Free energy of a mixed-spin Heisenberg cluster on a bipyramid over a 3-gon

Quantum spins a, e of size 5/2 and b, c, d of size 1/2 have H = ΣJ S·S′ = a·b + a·c + a·d + b·e + c·e + d·e + 2 (b·c + b·d + c·d). With ħ and Boltzmann's constant 1, bound F = −T ln Z at T = 2.

Bounds are rounded outwards (lower ones down, upper ones up), and the gaps between them come from the printed numbers.

There are 6² × 2³ = 288 states. With X = S(S + 1) = 35/4 and 3/4, the means mₙ of Hⁿ over them are m₁ = 0, m₂ = ΣJ²XX′/3 = (6×(3/4)×(35/4) + 3×4×(3/4)²)/3 = 123/8 and, with seven triangles, abc, abd, acd, bcd, bce, bde and cde, m₃ = (2/3)ΣΠ(JX) − ΣJ³XX′/6 = (2/3)(6×315/32 + 27/8) − (423/8)/6 = 525/16. Exact integer traces give the next ones as 22037/32, 199395/64, 5389183/128, 64403045/256.

Adding angular momenta, b·(a + e) ≥ −3, c·(a + e) ≥ −3, d·(a + e) ≥ −3 and 2 (b·c + b·d + c·d) ≥ −3/2, so H ≥ −21/2. Parallel spins give the ceiling 9.

Z/288 is the mean over the spectrum of φ(x) = exp(−(1/2)x), whose derivatives alternate in sign. A Gauss, Radau or Lobatto rule replaces the spectrum by a few weighted nodes with the same first K moments. It fixes none, one or both of those two ends as nodes, and the others are the roots of an orthogonal polynomial. By Hermite's remainder it overestimates Z if it has a node at −21/2, and otherwise underestimates it.
K = 2: Radau gives (41/335) φ(−21/2) + (294/335) φ(41/28) ≈ 23.32 + 0.42, so F ≥ −17.661.
   Radau gives (216/257) φ(−41/24) + (41/257) φ(9) ≈ 1.9746 + 0.0018, so F ≤ −12.688.
K = 3: Lobatto gives 0.047228 φ(−21/2) + 0.83236 φ(−149/211) + 0.12041 φ(9) ≈ 9.000 + 1.185 + 0.001, so F ≥ −15.968.
   Gauss, from the roots of 328x² − 700x − 5043, gives 0.631293 φ(−2.99663) + 0.3687 φ(5.131) ≈ 2.8245 + 0.0283, so F ≤ −13.422.
K = 4: Radau, from the roots of 76938x² − 335440x − 932173, gives 0.02265 φ(−21/2) + 0.7191 φ(−1.927) + 0.2582 φ(6.287) ≈ 4.316 + 1.885 + 0.011, so F ≥ −14.979.
   Radau, from the roots of 870x² + 2337x − 6212, gives 0.37870 φ(−4.3338) + 0.5373 φ(1.648) + 0.08400 φ(9) ≈ 3.306 + 0.236 + 0.001, so F ≤ −13.855.
K = 5: Lobatto, from the roots of 391002x² + 314142x − 3311699, gives 0.009330 φ(−21/2) + 0.49416 φ(−3.340) + 0.42085 φ(2.536) + 0.075655 φ(9) ≈ 1.778 + 2.625 + 0.118 + 0.001, so F ≥ −14.344.
   Gauss, from the roots of x³ − 2.9860x² − 38.418x + 13.097, gives 0.25870 φ(−5.0815) + 0.5971 φ(0.3332) + 0.1442 φ(7.734) ≈ 3.283 + 0.505 + 0.003, so F ≤ −13.991.
K = 6: Radau, from the roots of x³ − 4.928x² − 29.95x + 36.62, gives 0.0046881 φ(−21/2) + 0.35380 φ(−4.222) + 0.51956 φ(1.074) + 0.12195 φ(8.075) ≈ 0.893 + 2.921 + 0.304 + 0.002, so F ≥ −14.158.
   Radau, from the roots of x³ + 2.338532x² − 24.11535x − 24.92122, gives 0.165835 φ(−5.76961) + 0.56026 φ(−0.97936) + 0.20908 φ(4.4104) + 0.06482 φ(9) ≈ 2.9685 + 0.9142 + 0.0230 + 0.0007, so F ≤ −14.051.

Twenty traces took 0.01 s. Gaps are relative to −T ln 288 − F, which is 2.75 at the last row's midpoint, and K = 11 is skipped.
K | F ≥ | F ≤ | gap
6 | −14.158 | −14.051 | 3.9%
7 | −14.101 | −14.071 | 1.1%
8 | −14.0857 | −14.0784 | 0.27%
9 | −14.0804 | −14.0792 | 0.044%
10 | −14.07971 | −14.07949 | 0.0080%
12 | −14.0795291 | −14.0795246 | 0.00016%
13 | −14.07952564 | −14.07952518 | 1.7×10⁻⁵%
For the lower bound at K = 6, the bond-by-bond floor −15 gives −14.323, and the floor −7.51 from a certified diagonalization gives −14.097.

The susceptibility has χT = tr M²e^(−H/T)/Z, with M = ΣSᶻ. The same rules bound that trace, on the spectrum weighted by M², and it is divided by the opposite bound on Z. The mean of M² over all states is ΣX/3 = 79/12, that of M²H is (2/9)ΣJXX′ = 19/2, and higher powers of H give 13847/96, 45433/64, 3119573/384, 42638341/768. With K = 12:
T | F ≥ | F ≤ | χT ≥ | χT ≤
8 | −46.181 | −46.180 | 5.702 | 5.703
4 | −24.258 | −24.257 | 5.279 | 5.280
2 | −14.080 | −14.079 | 5.060 | 5.061
1 | −9.957 | −9.953 | 5.07 | 5.10
1/2 | −8.76 | −8.55 | 3.49 | 7.56